Heat-bath dynamics of an Ising chain with second-neighbour coupling

Each site of an infinite chain has a spin + or −. A configuration's weight has a factor 1/3 for each pair of equal neighbours and 1/2 for each equal pair at distance 2. At rate 1 each site is redrawn given all the others. Bound the generator's gap Δ in equilibrium.

All bounds are rounded outwards (lower ones down, upper ones up), and net rates are rounded down. The percentage width comes from the printed bounds, as does the percentage after “at least”, which is rounded down.

Minus the generator is H = Σhᵢ, with projectors hᵢ = 1 − (conditional average over site i). In each context, with a dot for that site, the odds of +:− are
1:36 in ++·++
1:9 in ++·+− −+·++
1:4 in ++·−+ +−·++
1:1 in ++·−− +−·+− −+·−+ −−·++
9:4 in +−·−+
9:1 in +−·−− −−·−+
4:9 in −+·+−
4:1 in −+·−− −−·+−
36:1 in −−·−−

Path coupling gives Δ ≥ κ if a one-site difference between two copies always heals faster, by κ, than it spreads. It spreads to a neighbour at the difference of that neighbour's two flip rates. The worst contexts, one for each net rate:
context | healing rate | spreading rates at offsets −2,−1,1,2 | net
++−+·+−++ | 1 | 27/370, 32/65, 32/65, 27/370 | −0.131
+−+−·+++− | 1 | 27/130, 2/5, 2/5, 27/130 | −14/65
++++·−−++ | 1 | 27/370, 2/5, 32/65, 3/10 | −0.266
+++−·−+++ | 1 | 3/10, 2/5, 2/5, 3/10 | −2/5
++−−·++−+ | 1 | 3/10, 32/65, 32/65, 3/10 | −38/65
So it fails.

On 2 free sites (in parentheses) between fixed ones, the nonzero blocks of H are
++(++,+−,−+,−−)++ (and 1 more with this spectrum): [[360,−180,−180,0], [−5,153,0,−148], [−5,0,153,−148], [0,−37,−37,74]]/185, eigenvalues 0, 153/185, 217/185, 2
++(++,+−,−+,−−)+− (and 3 more with this spectrum): [[693,−333,−360,0], [−37,333,0,−296], [−10,0,195,−185], [0,−74,−185,259]]/370, characteristic polynomial x(x − 2)(925x² − 1850x + 861), eigenvalues 0, 0.737, 1.26, 2
++(++,+−,−+,−−)−+ (and 3 more with this spectrum): [[221,−104,−117,0], [−26,91,0,−65], [−13,0,53,−40], [0,−65,−90,155]]/130, characteristic polynomial x(x − 2)(325x² − 650x + 261), eigenvalues 0, (65 − 8√13)/65, (65 + 8√13)/65, 2
++(++,+−,−+,−−)−− (and 3 more with this spectrum): [[14,−5,−9,0], [−5,10,0,−5], [−1,0,2,−1], [0,−5,−9,14]]/10, eigenvalues 0, 3/5, 7/5, 2
+−(++,+−,−+,−−)+− (and 1 more with this spectrum): [[97,−45,−52,0], [−20,40,0,−20], [−13,0,26,−13], [0,−45,−52,97]]/65, eigenvalues 0, 33/65, 97/65, 2

On 3 free sites, the slowest blocks of H are
++(+++,++−,+−+,+−−,−++,−+−,−−+,−−−)+− (and 3 more with this spectrum): [[13689,−4329,−4680,0,−4680,0,0,0], [−481,8658,0,−3848,0,−4329,0,0], [−130,0,6383,−2405,0,0,−3848,0], [0,−962,−2405,5772,0,0,0,−2405], [−130,0,0,0,7308,−3330,−3848,0], [0,−481,0,0,−1480,3441,0,−1480], [0,0,−962,0,−962,0,2886,−962], [0,0,0,−2405,0,−3330,−3848,9583]]/4810, eigenvalues 0, 0.525, 0.749, 1.60, 1.72, …
+−(+++,++−,+−+,+−−,−++,−+−,−−+,−−−)+− (and 1 more with this spectrum): [[338,−117,−117,0,−104,0,0,0], [−13,143,0,−65,0,−65,0,0], [−13,0,118,−65,0,0,−40,0], [0,−65,−65,143,0,0,0,−13], [−26,0,0,0,181,−90,−65,0], [0,−65,0,0,−40,118,0,−13], [0,0,−90,0,−65,0,181,−26], [0,0,0,−117,0,−117,−104,338]]/130, characteristic polynomial x(x − 3)(6500x³ − 26000x² + 31425x − 10229)(6500x³ − 32500x² + 47625x − 20194), eigenvalues 0, 0.520, 0.751, 1.51, 1.68, …

A short certificate, checked exactly, is M = 0.5{h₁,h₂} + 0.5{h₂,h₃} + {h₁,h₃} + ΣᵢΣ_P aᵢ(P) Pᵢ ≥ 0, where h = ΣP, with one projector P for each context:
context | a₁, a₂, a₃ | 1 − Σa
++·++, +−·−− | 0.2, 0.35, 0.16 | 0.29
++·+− | 0.2, 0.4, 0.11 | 0.29
++·−+ | 0.1, 0.06, 0.55 | 0.29
++·−− | 0.35, 0, 0.36 | 0.29
+−·++ | 0.55, 0.06, 0.1 | 0.29
+−·+− | 0.25, 0.2, 0.26 | 0.29
+−·−+ | 0.22, 0.28, 0.21 | 0.29
−+·++, −−·−− | 0.15, 0.35, 0.21 | 0.29
−+·+− | 0.2, 0.3, 0.21 | 0.29
−+·−+ | 0.26, 0.19, 0.26 | 0.29
−+·−− | 0.55, 0.05, 0.11 | 0.29
−−·++ | 0.35, 0.02, 0.34 | 0.29
−−·+− | 0.1, 0.05, 0.56 | 0.29
−−·−+ | 0.24, 0.34, 0.13 | 0.29
The anticommutators have total weight 1 at each distance up to 2, as in H², and farther terms commute and have products ≥ 0. So the translates of M add up to at most H² − 0.29H, and Δ ≥ 0.29.

The transfer matrix on ++, +−, −+, −− is [[1,6,0,0], [0,0,3,2], [2,3,0,0], [0,0,6,1]]/6. From (12x² + 4x + 3)(12x² − 8x − 3) = 0 its top eigenvalue is (2 + √13)/6, with left vector (1, 2.303, 2.303, 1) and right (1, 0.7676, 0.7676, 1). Unrounded, these give P(+++) = 0.0322, P(++−) = 0.148, P(+−+) = 0.171, P(+−−) = 0.148, P(−++) = 0.148, P(−+−) = 0.171, P(−−+) = 0.148, P(−−−) = 0.0322, which add up to 1 before rounding.

Upper bounds. A test function Σₓe^(ikx)uₓ gives Δ ≤ f/S, its Dirichlet form over its variance, per site. Below, [w] is 1 where the string w occurs and 0 elsewhere. For u = spin at k = 2π/3, f sums probability × rate × |change|² over one direction of each move that contributes: ++(−→+)++ 0.03692 × 1/37 × 4; ++(−→+)+− 0.04251 × 1/10 × 4; ++(−→+)−+ 0.05669 × 1/5 × 4; ++(−→+)−− 0.01231 × 1/2 × 4; −+(−→+)++ 0.04251 × 1/10 × 4; −+(−→+)+− 0.04895 × 4/13 × 4; −+(−→+)−+ 0.06527 × 1/2 × 4; −+(−→+)−− 0.01417 × 4/5 × 4; +−(−→+)++ 0.05669 × 1/5 × 4; +−(−→+)+− 0.06527 × 1/2 × 4; +−(−→+)−+ 0.02176 × 9/13 × 4; +−(−→+)−− 0.004724 × 9/10 × 4; −−(−→+)++ 0.01231 × 1/2 × 4; −−(−→+)+− 0.01417 × 4/5 × 4; −−(−→+)−+ 0.004724 × 9/10 × 4; −−(−→+)−− 0.001026 × 36/37 × 4. S is the Fourier sum of the covariances at all distances, and both come from unrounded values. The best few distinct bounds from each length of string, with k the best multiple of π/2 or π/3 for each u:
u | mean | covariance at distance 0, 1, … | k | S | f | Δ ≤
spin | 0 | 1.00, −0.277, −0.187 | 2π/3 | 1.826 | 0.6882 | 0.377
[++] | 0.181 | 0.148, −0.000410, −0.0269 | π/2 | 0.2154 | 0.1720 | 0.799
[+−] | 0.319 | 0.217, −0.102, −0.0105 | 2π/3 | 0.4090 | 0.2335 | 0.571
[++−] | 0.148 | 0.126, −0.0220, −0.0220 | π/2 | 0.1783 | 0.1560 | 0.875
[+−+] | 0.171 | 0.142, −0.0292, 0.0197 | 2π/3 | 0.1755 | 0.1361 | 0.776
[+−−+] | 0.122 | 0.107, −0.0149, −0.0149, 0.0101 | 2π/3 | 0.1598 | 0.1267 | 0.793
Optimizing u on 3, 4, 5, 7, 9 sites (4, 8, 16, 64, 256 parameters, 0.5 s) gives Δ ≤ 0.3679, 0.3648, 0.3646, 0.3644, 0.3644 at k = 5π/8.

Lower bounds. Let εₘ be the least nonzero level of m consecutive terms with the worst fixed boundary. Terms more than 2 apart commute, so their products are ≥ 0, and ‖h‖ ≤ 1. Squaring the block and adding its translates, as Knabe did, then gives Δ ≥ (mεₘ − 2²)/(m − 2), which no length below makes positive. More flexibly, a semidefinite program makes Σᵢⱼhᵢhⱼ/(m − |i − j|) − γΣhᵢ/m + Y⊗1 − 1⊗Y ≥ 0 on the block, where Y acts on the excited states of m − 1 terms, within each class of strings that they connect. Over all translates Y cancels and only distant products are missing, so H² ≥ γH and Δ ≥ γ.
m | largest matrix | εₘ ≥ | that boundary | unknowns in Y | γ | seconds
3 | 8 | 0.5204 | +−…+− | 96 | 0.317 | 0.09
4 | 16 | 0.4685 | +−…−+ | 448 | 0.347 | 0.2
5 | 32 | 0.4458 | +−…+− | 1920 | 0.3585 | 2
6 | 64 | 0.4518 | ++…−+ | – | not run | 0.03
7 | 128 | 0.4190 | +−…−+ | – | not run | 0.09
8 | 256 | 0.4147 | +−…−+ | – | not run | 0.4

What mattered at m = 5. Each version of that inequality is limited by a worst block state (uncertified), whose products at distance 0, 1, … add up to about the best γ, in units of its energy. With Y = 0 it has 15, 30, 10, 30, 15% of its energy on successive terms (averaged over degenerate states), whereas Y forces equal shares.
version | % of its energy in the leading contexts | products by distance | γ
Y = 0 | +−·+−: 14.0, −+·−+: 14.0, +−·−+: 13.5, −+·+−: 13.5, the rest: 45.0 | 1.000, −0.419, −0.335, 0.002, 0.0004 | 0.248
no products beyond distance 2 | +−·+−: 16, −+·−+: 16, +−·−+: 10, −+·+−: 10, the rest: 48 | 1.000, −0.324, −0.330 | 0.346
full | +−·+−: 16, −+·−+: 16, +−·−+: 10, −+·+−: 10, the rest: 48 | 1.000, −0.321, −0.326, 0.006, 0.0002 | 0.3585

So 0.3585 ≤ Δ ≤ 0.3644, a width of 1.6% of the upper bound. The level ε₈ exceeds Δ by at least 13%.